Moment bounds for ions of spin 1 and 3/2 joined by a ligand at 95°

The cluster has seven orbitals and nine electrons, with model parameters in eV:
- ion A: orbitals d₁ and d₂ at ε = −4.4; U = 4, J = 0.8
- ligand L: orbitals x and y at ε = −8; U = 4, J = 0.8
- ion B: orbitals d₁, d₂ and d₃ at ε = −6.8; U = 4, J = 0.8
Each atom has Σ εᵢnᵢ + U Σ nᵢ↑nᵢ↓, plus Kanamori's (U − 5J/2)nᵢnⱼ − 2J Sᵢ·Sⱼ + J(c†ᵢ↑c†ᵢ↓cⱼ↓cⱼ↑ + h.c.) for each pair of its orbitals. The hopping −t Σσ (c†ᵢσ cⱼσ + h.c.) has t = 0.88 for A(d₁)–L(x); t = −0.88 for B(d₁)–L(x); t = 0.81 for A(d₁)–L(y) and B(d₁)–L(y).

E(S) is this finite model's lowest energy with total spin S, measured from −38.8 eV, the rounded minimum without hopping. Do high-degree operators on single atoms or bilinears between atoms give the better lower bound?

Bounds are rounded outwards (lower ones down, upper ones up). Gaps and percentages come from the printed numbers, and those marked ≤ are rounded up.

Writing n(s) for n electrons with spin s, the interacting atoms have these lowest energies at and near their fillings:
- A: 1(1/2) at −4.4; 2(0) at −5.6; 2(1) at −7.2; 3(1/2) at −5.2
- L: 2(0) at −12.8; 2(1) at −14.4; 3(1/2) at −16; 4(0) at −16
- B: 2(0) at −10.4; 2(1) at −12; 3(1/2) at −13.2; 3(3/2) at −15.6; 4(0) at −12; 4(1) at −13.6

Without hopping, a lowest state has 2(1) on A, 4(0) on L and 3(3/2) on B, at −7.2 − 16 − 15.6. With it, numerical eigenvectors give E(1/2) ≤ −1.06469, E(3/2) ≤ −1.06996 and E(5/2) ≤ −1.07853. For certified lower bounds we minimize ⟨H⟩ over symmetric moments that make ⟨X†Y⟩ positive semidefinite for X and Y in one list for the whole cluster, in a state annihilated by Σnᵢ − 9, by the total Sᶻ − S and S⁺, and by operators that lead to an impossible sector. The list always has 1, c, c† and the bilinears within each atom.

One route adds the bilinears between atoms, which gives the D, Q and G conditions. The other makes each interacting atom's density matrix positive, and adds the spin-½ parts of its cubic operators c†cc and quintic ones c†c†ccc, with adjoints, in which just one orbital, a hopping one, appears an odd number of times. For example, with A's orbitals numbered in order, the commutator of c₁↑ with that atom's energy is −4.4c₁↑ + 4n₁↓c₁↑ + 1.6n₂↑c₁↑ + 2.4n₂↓c₁↑ − 0.8S⁻₂c₁↓ + 0.8c†₁↓c₂↓c₂↑. Spin dressing adds Sᶻc↑ + S⁻c↓, with an ion's spin and another atom's hopping electron.

constraints | moments for each S | seconds | E(1/2) ≥ | E(3/2) ≥ | E(5/2) ≥ | gap/|E(3/2)|
atomic density matrices | 211, 211, 211 | 0.6 | −1.485 | −1.459 | −1.1171 | 36%
those + cubic | 451, 451, 451 | 1.9 | −1.230 | −1.181 | −1.07854 | 10%
those + cubic + quintic | 1335, 1335, 1335 | 22 | −1.211 | −1.172 | −1.07854 | 9.5%
DQG | 359, 359, 359 | 0.9 | −1.0711 | −1.07055 | −1.07854 | 0.055%
DQG + atomic density matrices | 409, 409, 409 | 1.9 | −1.0708 | −1.07048 | −1.07854 | 0.049%
both routes | 1453, 1453, 1453 | 31 | −1.0701 | −1.07027 | −1.07854 | 0.029%
both + spin dressing | 1807, 1807, 1807 | 70 | −1.0665 | −1.07024 | −1.07854 | 0.026%

For the quartet, which hopping takes down to −1.07 eV, the atomic route leaves 173 times the gap that DQG does. The trial states put the quartet 8.57 meV above the sextet, and the table proves at least 8.29 meV. These are some uncertified optimal moments for S = 3/2, each rounded on its own, where a hop is Σσ (c†c + h.c.).

mean of | first row | with cubic | DQG | last row | trial state, symmetrized
electrons in A(d₁) | 1.000 | 1.101 | 1.156 | 1.156 | 1.156
electrons in A(d₂) | 1.279 | 1.135 | 1.000 | 1.000 | 1.000
electrons in L(x) | 1.540 | 1.780 | 1.830 | 1.830 | 1.830
electrons in L(y) | 1.753 | 1.823 | 1.857 | 1.857 | 1.857
electrons in B(d₁) | 1.000 | 1.147 | 1.156 | 1.156 | 1.156
electrons in B(d₂) | 1.214 | 1.007 | 1.000 | 1.000 | 1.000
spin squared on A | 1.651 | 1.702 | 1.804 | 1.804 | 1.805
spin squared on B | 2.998 | 3.467 | 3.475 | 3.476 | 3.476
hop A(d₁)–L(x) | 1.085 | 0.664 | 0.536 | 0.536 | 0.535
hop A(d₁)–L(y) | 0.613 | 0.577 | 0.486 | 0.486 | 0.485
hop L(x)–B(d₁) | −1.068 | −0.595 | −0.536 | −0.535 | −0.535
hop L(y)–B(d₁) | 0.597 | 0.513 | 0.485 | 0.485 | 0.485
spin product of A and B | −0.579 | −0.728 | −0.881 | −0.880 | −0.881

Scaling every hopping changes the comparison as follows, leaving out S = 5/2 (within 1 meV throughout).

S | factor | E(S) ≤ | with cubic | gap | DQG | gap
1/2 | 0.25 | −0.086811 | −0.0886 | 2.1% | −0.086870 | 0.068%
1/2 | 0.5 | −0.32246 | −0.3454 | 7.1% | −0.32330 | 0.26%
1/2 | 2 | −3.0099 | −3.661 | 22% | −3.0879 | 2.6%
1/2 | 4 | −10.9892 | −11.151 | 1.5% | −11.0278 | 0.35%
3/2 | 0.25 | −0.086875 | −0.0883 | 1.6% | −0.086878 | ≤0.01%
3/2 | 0.5 | −0.32321 | −0.3393 | 5.0% | −0.32327 | 0.019%
3/2 | 2 | −3.1090 | −3.522 | 13% | −3.1161 | 0.23%
3/2 | 4 | −9.62597 | −9.809 | 1.9% | −9.62687 | ≤0.01%